Moment hierarchy for a compass–Heisenberg-type model on the pyrochlore lattice, K = (−1, −1), J = 0.2

Spins 1/2 with Pauli matrices σ = (X, Y, Z) sit on the infinite pyrochlore lattice (corner-sharing tetrahedra). Its 3D cell has four sites (A1 to A4), and A3(1,0,0) is A3 shifted by (1,0,0) cells. Each cell's twelve bonds form two symmetry classes:
class 1, K₁ = −1: x-bonds A1–A2, A1–A3(1,0,0), A2–A4(0,1,1), A3–A4; y-bonds A1–A2(0,0,−1), A1–A3, A2–A4, A3–A4(−1,1,0) (making a connected net)
class 2, K₂ = −1: z-bonds A1–A4, A1–A4(0,1,0), A2–A3, A2–A3(1,0,1) (making chains)
H = Σ K σᵞᵢσᵞⱼ + J Σ σᵢ·σⱼ counts each bond once, with J = 0.2. Here γ is the bond's own axis. Bound the ground-state energy per site, e.

Bounds and proved ranges are rounded outwards (lower ends down, upper ends up). Gaps and percentages come from the printed numbers.

Let k₁, k₂ be the means of ⟨σᵞσᵞ⟩ over each class and c₁, c₂ those of ⟨σ·σ⟩ over each class. Then e = −2k₁ − k₂ + 0.4 c₁ + 0.2 c₂. A symmetry that permutes the bonds' axes permutes X, Y and Z with them, by a rotation that includes time reversal if the permutation is odd. One bond is diagonal in Bell states, with levels 0.4, 1.2, −0.8, −0.8. Term by term, e ≥ −3 × 0.8 = −2.4000.

Any state bounds e from above. These repeat a unit along the given cell vectors, perhaps with commuting or disjoint gates on top, so that interval arithmetic can evaluate them on the infinite lattice.
optimized unit | repeated by | e ≤
four unentangled spins | (1,0,0) (0,1,0) (0,0,1) | −1.2 + 10⁻⁶
four spins with 12 commuting gates exp(−iθSᶻSᶻ), one a bond, in local axes | (1,0,0) (0,1,0) (0,0,1) | −1.2734
one 16-site cluster | (1,1,1) (1,0,−1) (1,−1,1) | −1.2487
one 16-site cluster joined by three 4-site gates | (1,1,1) (1,−1,1) (1,−1,−1) | −1.2757

The matrix ⟨P†Q⟩ over any list of operators is positive semidefinite in every state. A ground state averaged over symmetries keeps its energy, so entries can be equated under translations and 16 point operations, and many vanish or coincide by spin symmetries and time reversal. Optimizing over the remaining entries, or moments, is a semidefinite program, whose dual certificate is verified in interval arithmetic. The list is centred on A1, with 1 included, and reach is the sum of an operator's sites' distances from the centre, in bonds. For example, with A1, A2, A3, A4 as sites 0 to 3, the matrix's real part includes
P \ Q | X₀ | X₁ | X₂ | iZ₀Y₂ | iZ₀Y₃
X₀ | 1 | k₁ | ⟨X₀X₂⟩ | k₁ | ⟨Y₀Y₃⟩
X₁ | k₁ | 1 | ⟨Y₀Y₃⟩ | 0 | 0
X₂ | ⟨X₀X₂⟩ | ⟨Y₀Y₃⟩ | 1 | −⟨Z₀Z₂⟩ | 0
iZ₀Y₂ | k₁ | 0 | −⟨Z₀Z₂⟩ | 1 | ⟨X₀X₂⟩
iZ₀Y₃ | ⟨Y₀Y₃⟩ | 0 | 0 | ⟨X₀X₂⟩ | 1

rung | operators added (how many) | moments | e ≥ | relative gap to −1.2757 | uncertified k₁, k₂, c₁, c₂ | seconds
1 | X, Y, Z to reach 1 (21); H's own bond strings to reach 1 (18) | 15 | −1.4531 | 14% | 0.54, 0.54, 0.27, 0.27 | <0.1
2 | X, Y, Z to reach 2 (75); H's own bond strings to reach 2 (36) | 153 | −1.4531 | 14% | 0.54, 0.54, 0.27, 0.27 | <0.1
3 | other Pauli strings on bonds to reach 2 (72) | 241 | −1.3558 | 6.3% | 0.46, 0.45, 0.02, 0.01 | 0.1
4 | products of spins two steps apart to reach 2 (243) | 1290 | −1.3274 | 4.1% | 0.46, 0.40, 0.05, −0.08 | 2
5 | three-spin products to reach 2 (405) | 1290 | −1.3185 | 3.4% | 0.44, 0.43, −0.0001, −0.03 | 2
6 | H's own bond strings to reach 4 (144); other Pauli strings on bonds to reach 4 (288) | 5193 | −1.3075 | 2.5% | 0.43, 0.41, −0.03, −0.07 | 41
Three-spin products live on connected triples.

Starting from rung 5's −1.3185, each group of operators is either dropped or extended by one shell, and the extensions' gains were used to choose rung 6:
operators | e ≥ if dropped | next reach (how many) | moments | e ≥ if extended
X, Y, Z | −1.3185 | not run | – | –
H's own bond strings | −1.3185 | 3 (90) | 1965 | −1.3148
other Pauli strings on bonds | −1.3185 | 3 (180) | 2185 | −1.3098
products of spins two steps apart | −1.3319 | not run | – | –
three-spin products | −1.3274 | not run | – | –
Dropping products of spins two steps apart costs most, 0.0134 or 31% of that rung's gap. Of the extensions that were run, that of other Pauli strings on bonds gains most, 0.0087 or 20% of that rung's gap. Adding other Pauli strings on bonds gained 0.0973 at first, but none of that is lost by dropping them now.

Rung 6 raises the −2.4000 found by hand to −1.3075, with a separate certificate that isn't printed. So −1.3075 ≤ e ≤ −1.2757, which is 0.0757 to 0.1075 below the unentangled state's −1.2. Diagonalizing 16 sites with periods (1,1,1) (1,−1,1) (1,−1,−1) gives an uncertified −1.2865. Minimizing and maximizing a mean under rung 5 and e ≤ −1.2757 bounds it too.
symmetry-averaged mean | rung 6, uncertified | best trial state | proved range
k₁ | 0.434 | 0.127 | 0.095 to 0.595
k₂ | 0.415 | 0.936 | 0.020 to 0.966
c₁ | −0.028 | −0.700 | not run
c₂ | −0.069 | 0.966 | −0.921 to 0.985

At other values of J, rung 5 and a state with commuting gates, its repeating unit and angles chosen afresh for each row, give these bounds, beside the rung's uncertified means:
J | e ≥ | e ≤ | relative gap | k₁ | k₂ | c₁ | c₂
−0.4 | −2.3769 | −2.3116 | 2.8% | 0.43 | 0.42 | 0.91 | 0.91
−0.2 | −1.8577 | −1.7513 | 6.1% | 0.46 | 0.45 | 0.80 | 0.81
0 | −1.4536 | −1.2311 | 18% | 0.48 | 0.48 | 0.48 | 0.48
0.4 | −1.4101 | −1.4071 | 0.21% | 0.37 | 0.36 | −0.26 | −0.26
0.6 | −1.6087 | −1.6062 | 0.16% | 0.30 | 0.30 | −0.39 | −0.39
1 | −2.1847 | −2.1221 | 2.9% | 0.18 | 0.17 | −0.54 | −0.57